Adding strictly correlated electrons to 7 sites of a triangular lattice

A finite lattice model has any number of electrons, at most one per site. Along two unit vectors at 60°, the sites are A (3,0), B (2,1), C (0,2), D (1,2), E (2,2), F (0,3), G (1,3):

      A
     B
  C D E
   F G

The gate-screened pair energy 200(1/r − 1/√(r² + 9)) is rounded to w = 137, 58, 45, 26, 20 at squared distances r² = 1, 3, 4, 7, 9. For 0 ≤ x ≤ 0.7 the mean occupations are ρ = A x, B 0.6, C 0.6, D 0.9, E 0.3 + x, F 0.5, G 0.2 + x. A plan is a mixture of configurations (lists of occupied sites) with these means, and V(x) is the least mean repulsion of any plan.

The pair energies are
    B  C   D   E   F   G
A 137 26  45  58  20  26
B     58 137 137  45  58
C        137  45 137  58
D            137 137 137
E                 58 137
F                    137

Lower bounds. For a potential u on the sites, let c be the least of repulsion minus summed u over the 128 configurations. Averaging over a plan gives V(x) ≥ c + Σ u_i ρ_i(x), a line of slope u_A + u_E + u_G. Each u below is optimal at the stated x, and a configuration that attains c is in brackets.
1. At x = 0, u = (97, 253, 332, 411, 240, 319, 253) has c = 429 − 1093 = −664 (ACDG) and Σuρ = 1003 + 590x, so V ≥ 339 + 590x.
2. At x = 0.7, u = (286, 521, 324, 593, 527, 403, 495) has c = 1137 − 2556 = −1419 (ABCEFG) and Σuρ = 1499.3 + 1308x, so V ≥ 80.3 + 1308x.
3. Lines 1 and 2 cross at x ≈ 0.36, where u = (155, 351, 338, 509, 417, 377, 390) has c = 806 − 1809 = −1003 (ACDEG) and Σuρ = 1263.1 + 962x, so V ≥ 260.1 + 962x.
4. Lines 1 and 3 cross at x ≈ 0.21, where u = (123, 319, 253, 424, 332, 266, 279) has c = 455 − 1145 = −690 (ADEF) and Σuρ = 1013.2 + 734x, so V ≥ 323.2 + 734x.
5. Lines 2 and 3 cross at x ≈ 0.52, where u = (228, 463, 311, 548, 456, 377, 456) has c = 879 − 2072 = −1193 (ABDFG) and Σuρ = 1374.1 + 1140x, so V ≥ 181.1 + 1140x.
6. Lines 1 and 4 cross at x ≈ 0.11, where u = (123, 279, 280, 411, 292, 293, 279) has c = 429 − 1093 = −664 (ACDG) and Σuρ = 995.2 + 694x, so V ≥ 331.2 + 694x.
7. Lines 3 and 4 cross at x ≈ 0.28, where u = (123, 319, 306, 477, 385, 319, 332) has c = 455 − 1304 = −849 (ADEF) and Σuρ = 1145.7 + 840x, so V ≥ 296.7 + 840x.
8. Lines 3 and 5 cross at x ≈ 0.44, where u = (228, 424, 311, 509, 417, 377, 417) has c = 879 − 1955 = −1076 (ABDFG) and Σuρ = 1296.1 + 1062x, so V ≥ 220.1 + 1062x.
9. Lines 2 and 5 cross at x = 0.6, where u = (260, 495, 317, 567, 501, 396, 469) has c = 911 − 2219 = −1308 (ABDEF) and Σuρ = 1439.6 + 1230x, so V ≥ 131.6 + 1230x.
10. Lines 1 and 6 cross at x ≈ 0.08, where u = (97, 253, 306, 411, 266, 319, 279) has c = 429 − 1093 = −664 (ACDG) and Σuρ = 1000.4 + 642x, so V ≥ 336.4 + 642x.
11. Lines 2 and 9 cross at x ≈ 0.66, where u = (267, 502, 324, 574, 508, 403, 476) has c = 1137 − 2480 = −1343 (ABCEFG) and Σuρ = 1461.3 + 1251x, so V ≥ 118.3 + 1251x.

Upper bounds. At both ends, and wherever the highest line changes, a plan attains it:
x = 0: 0.4 BDF + 0.3 CDE + 0.1 BCDF + 0.1 BCG + 0.1 CDG costs 0.4·319 + 0.3·319 + 0.1·651 + 0.1·174 + 0.1·332 = 339.
Lines 1 and 10, x = 2.6/52 = 0.05: 0.4 BDF + 0.25 CDE + 0.1 BCDG + 0.1 BCEF + 0.1 CDG + 0.05 ACDG costs 0.4·319 + 0.25·319 + 0.1·585 + 0.1·480 + 0.1·332 + 0.05·429 = 368.5.
Lines 10 and 6, x = 5.2/52 = 0.1: 0.3 BDF + 0.2 BCDG + 0.2 CDE + 0.1 ACDG + 0.1 BCEF + 0.1 DEF costs 0.3·319 + 0.2·585 + 0.2·319 + 0.1·429 + 0.1·480 + 0.1·332 = 400.6.
Lines 6 and 4, x = 8/40 = 0.2: 0.4 BCDG + 0.2 ADEF + 0.1 BCEF + 0.1 BDF + 0.1 CDE + 0.1 DEF costs 0.4·585 + 0.2·455 + 0.1·480 + 0.1·319 + 0.1·319 + 0.1·332 = 470.
Lines 4 and 7, x = 26.5/106 = 0.25: 0.45 BCDG + 0.25 ADEF + 0.1 BCEF + 0.1 DEF + 0.05 BDEF + 0.05 CDE costs 0.45·585 + 0.25·455 + 0.1·480 + 0.1·332 + 0.05·651 + 0.05·319 = 506.7.
Lines 7 and 3, x = 36.6/122 = 0.3: 0.4 BCDG + 0.3 ADEF + 0.1 BCEF + 0.1 BDEF + 0.1 CDEG costs 0.4·585 + 0.3·455 + 0.1·480 + 0.1·651 + 0.1·651 = 548.7.
Lines 3 and 8, x = 40/100 = 0.4: 0.3 BCDG + 0.2 ACDEG + 0.2 ADEF + 0.2 BDEF + 0.1 BCEFG costs 0.3·585 + 0.2·806 + 0.2·455 + 0.2·651 + 0.1·870 = 644.9.
Lines 8 and 5, x = 39/78 = 0.5: 0.4 ACDEG + 0.3 BDEF + 0.1 ABDFG + 0.1 BCDG + 0.1 BCEFG costs 0.4·806 + 0.3·651 + 0.1·879 + 0.1·585 + 0.1·870 = 751.1.
Lines 5 and 9, x = 49.5/90 = 0.55: 0.4 ACDEG + 0.25 BDEF + 0.15 ABDFG + 0.1 BCDEG + 0.1 BCEFG costs 0.4·806 + 0.25·651 + 0.15·879 + 0.1·1041 + 0.1·870 = 808.1.
Lines 9 and 11, x = 13.3/21 = 19/30: 0.4 ACDEG + 1/6 ABDEF + 1/6 BDEFG + 0.1 BCDEG + 0.1 BCEFG + 1/15 ABDFG costs 0.4·806 + (1/6)·911 + (1/6)·1120 + 0.1·1041 + 0.1·870 + (1/15)·879 = 910.6.
Lines 11 and 2, x = 38/57 = 2/3: 0.4 ACDEG + 7/30 BDEFG + 2/15 ABDEF + 0.1 ABCEFG + 0.1 BCDEG + 1/30 ABDFG costs 0.4·806 + (7/30)·1120 + (2/15)·911 + 0.1·1137 + 0.1·1041 + (1/30)·879 = 952.3.
x = 0.7: 0.4 ACDEG + 0.2 BDEFG + 0.1 ABCEFG + 0.1 ABDEF + 0.1 ABDEFG + 0.1 BCDEG costs 0.4·806 + 0.2·1120 + 0.1·1137 + 0.1·911 + 0.1·1406 + 0.1·1041 = 995.9.
Mixing neighbouring plans attains it in between, so V is exact throughout. Its greatest sag below its end-to-end chord is 71.83, and relative to that the largest gap was 77% with 2 lines, 21% with 3, 19% with 4, 6.3% with 5 to 8, 1.8% with 9 and 0.71% with 10.

At a kink two potentials are optimal, so their difference stops a combination of counts n from fluctuating:
x | slope | in every optimal plan
0.05 | 590 → 642 | n(EG) − n(C) = 0
0.1 | 642 → 694 | n(ABE) − n(CF) = 0
0.2 | 694 → 734 | 40n(BE) + 13n(D) − 27n(CF) = 26, and also n(BDE) = 2
0.25 | 734 → 840 | n(CDEFG) = 3
0.3 | 840 → 962 | 29n(FG) + 16n(ABCDE) = 77
0.4 | 962 → 1062 | 73n(AB) + 27n(G) − 27n(C) = 73, and also n(AB) = 1
0.5 | 1062 → 1140 | n(BDEG) = 3
0.55 | 1140 → 1230 | 45n(E) + 32n(AB) + 19n(DF) + 13n(G) + 6n(C) = 115, and also n(ABE) = 2
19/30 | 1230 → 1251 | n(ABCDEFG) = 5
2/3 | 1251 → 1308 | n(ABDEG) = 4
For any bias b between 840 and 962, V(x) − bx is least at x = 0.3. Of the slope's overall rise of 718, the kinks where the total number is sharp carry 122 at x = 0.3 (four electrons) and 21 at x = 19/30 (five electrons).